The 5gσ level of ClH¹⁷⁺ at R = 3 bohr

An electron in ℝ³ has H = −½Δ − 17/r_A − 1/r_B in atomic units, with A and B fixed 3 apart. In ξ = (r_A+r_B)/3 and η = (r_B−r_A)/3, 5gσ has axial angular momentum m = 0, no node in ξ and 4 nodes in η. We enclose the 5gσ eigenvalue E.

Bounds are rounded outwards (lower ones down, upper ones up). Gaps and percentages come from the printed numbers, unless stated otherwise.

At R = 0 the level is the 5g state of charge 18, at −162/25. 1sσ, 2pσ, 3dσ, 4fσ and 5gσ never cross, so at large R they end at −289/2 (n = 1 on A), −289/8 (n = 2 on A), −289/18 (n = 3 on A), −289/32 (n = 4 on A) and −289/50 (n = 5 on A), 5gσ with parabolic numbers n₁ = 0, n₂ = 4. The multipole series −289/50 − 1/R − 30/(17R²) − 900/(289R³) estimates −6.42, without proof.

With E = −(2/9)p², 2r_Ar_B(H−E) splits into
X = −∂(ξ²−1)∂ + p²(ξ²−1) − 54ξ on ξ > 1 and Y = −∂(1−η²)∂ + p²(1−η²) − 48η on |η| < 1.
Let α be X's lowest eigenvalue, and β Y's fifth. Both grow with p, and they cancel at the p of 5gσ. So any p and λ with α ≥ λ ≥ −β prove E ≥ −(2/9)p², and the reverse inequalities prove the reverse.

For a lower bound take p = 5.8 and λ = −48, and put ν = 54/2p = 135/29 and x = 11.6(ξ−1). Expand in Laguerre functions, f = e^(−x/2) Σ cₖLₖ(x). X is the diagonal 23.2(k+1/2) − ν(ν−1) − 54, plus D†D with D = x d/dx + x/2 − 106/29. D†D is a sum of squares that link neighbouring k. Dropping the squares that reach k ≥ 2 can only lower X + 48. It leaves a diagonal tail ≥ 34.9 and this form, exact in the proof and rounded here:
−11.42c₀² + 11.78c₁² + (3.655c₀ + c₁)².
Gaussian elimination, here and below on the exact form, gives the pivots 1.94 (c₀), 5.91 (c₁). Each negative one counts an eigenvalue under λ, and with no negative pivot, α ≥ −48.

On series Σ (2l+1)uₗPₗ(η) of Legendre polynomials, Y − 48 has the form Σ [(2l+1)(l²+l−96)uₗ² + 48(l+1)(uₗ−uₗ₊₁)² + 33.64(l+1)(l+2)(uₗ−uₗ₊₂)²/(2l+3)]. Dropping the squares that reach l ≥ 10 leaves a tail ≥ 14 and this symmetric 10×10 band matrix:
l | diagonal | to l+1 | to l+2 | pivot
0 | −25.57 | −48 | −22.43 | −25.6
1 | −97.63 | −96 | −40.37 | −7.54
2 | −129.9 | −144 | −57.67 | 275
3 | −136.9 | −192 | −74.76 | 3.26
4 | −102.6 | −240 | −91.75 | −8142
5 | −14.56 | −288 | −108.7 | 187
6 | 139.3 | −336 | −125.6 | −176
7 | 371.2 | −384 | −142.5 | 1600
8 | 533.6 | −432 | – | 622
9 | 460.5 | – | – | 142
With 4 negative pivots, β ≥ 48 and E ≥ −(2/9)(5.8)² ≥ −7.5.

For an upper bound keep every square, but set the coefficients with k ≥ 2 or l ≥ 10 to zero, which can only raise α and β. At p = 5.35, λ = −48 and ν = 540/107, X + 48 gives
−15.72c₀² + 5.677c₁² + (4.047c₀ + c₁)² + (3.047c₁)²,
which is about −2.4 at (c₀, c₁) = (3, −1), so α < −48. Y − 48 gives Σ [(2l+1)(l²+l−96)uₗ² + 48(l+1)(uₗ−uₗ₊₁)² + 28.6225(l+1)(l+2)(uₗ−uₗ₊₂)²/(2l+3)]:
l | diagonal | to l+1 | to l+2 | pivot
0 | −28.92 | −48 | −19.08 | −28.9
1 | −103.7 | −96 | −34.35 | −24.0
2 | −141.9 | −144 | −49.07 | 43.3
3 | −154.0 | −192 | −63.61 | −167
4 | −124.9 | −240 | −78.06 | 196
5 | −41.92 | −288 | −92.47 | −124
6 | 106.9 | −336 | −106.9 | 1038
7 | 333.7 | −384 | −121.2 | 397
8 | 650.4 | −432 | – | 252
9 | 1069 | – | – | −177
With 5 negative pivots, β < 48 and E < −6.3.

Keeping N Laguerre and L Legendre terms, and tuning p, gives these bounds on E. The spreads are the distances between the two bounds on α, and on β, at the true p.
N | L | α spread | β spread | lower | upper | gap/(−E) | time
0 | 0 | – | – | −372 | none | – | 6 ms
2 | 6 | 0.8 | 38 | −37.4 | −4.7 | 494% | 9 ms
2 | 8 | 0.8 | 18 | −12.4 | −5.9 | 98% | 10 ms
2 | 10 | 0.8 | 2 | −7.12 | −6.47 | 9.8% | 10 ms
3 | 12 | 0.006 | 0.2 | −6.655 | −6.609 | 0.70% | 8 ms
3 | 14 | 0.006 | 0.003 | −6.6180 | −6.6158 | 0.033% | 9 ms
4 | 16 | 1×10⁻⁵ | 2×10⁻⁵ | −6.6160796 | −6.6160719 | 0.00012% | 10 ms
5 | 18 | 7×10⁻¹¹ | 6×10⁻⁸ | −6.616072847 | −6.616072832 | 2.3×10⁻⁷% | 9 ms
The first row, with no squares, solves 2p + 27/p − 729/p² = 82. With long cuts but one whole group of squares omitted, the bound is −41.2 without p²(1−η²) (523% too low), −22.2 without 48(1−η) (236% too low) and −9.37 without D†D (42% too low). The estimate −6.42 was 3.0% too high.

Uncertified, the eigenfunctions of X and Y for 5gσ have ⟨ξ⟩ = 1.149, ⟨ξ²⟩ = 1.341, ⟨η⟩ = −0.253 and ⟨η²⟩ = 0.375. So ⟨1/r_A⟩ = (2/3)(1.149 − 0.253)/(1.341 − 0.375) = 0.618, ⟨1/r_B⟩ = (2/3)(1.149 + 0.253)/(1.341 − 0.375) = 0.968. Their unrounded values give ⟨−½Δ⟩ = 4.86 and, by the virial theorem, dE/dR = 0.59.

Going through the components of 5g, cuts that reach a gap of 0.01% before rounding give:
level | ξ, η nodes | p | N | L | E
5gσ | 0, 4 | 5.5 | 4 | 15 | [−6.6162, −6.6160]
5gπ | 0, 3 | 5.3 | 4 | 13 | [−6.2942, −6.2936]
5gδ | 0, 2 | 5.3 | 3 | 12 | [−6.1837, −6.1832]
5gφ | 0, 1 | 5.2 | 3 | 11 | [−6.1218, −6.1216]
5gγ | 0, 0 | 5.2 | 3 | 9 | [−6.0812, −6.0810]
This proves 5gσ < 5gπ < 5gδ < 5gφ < 5gγ.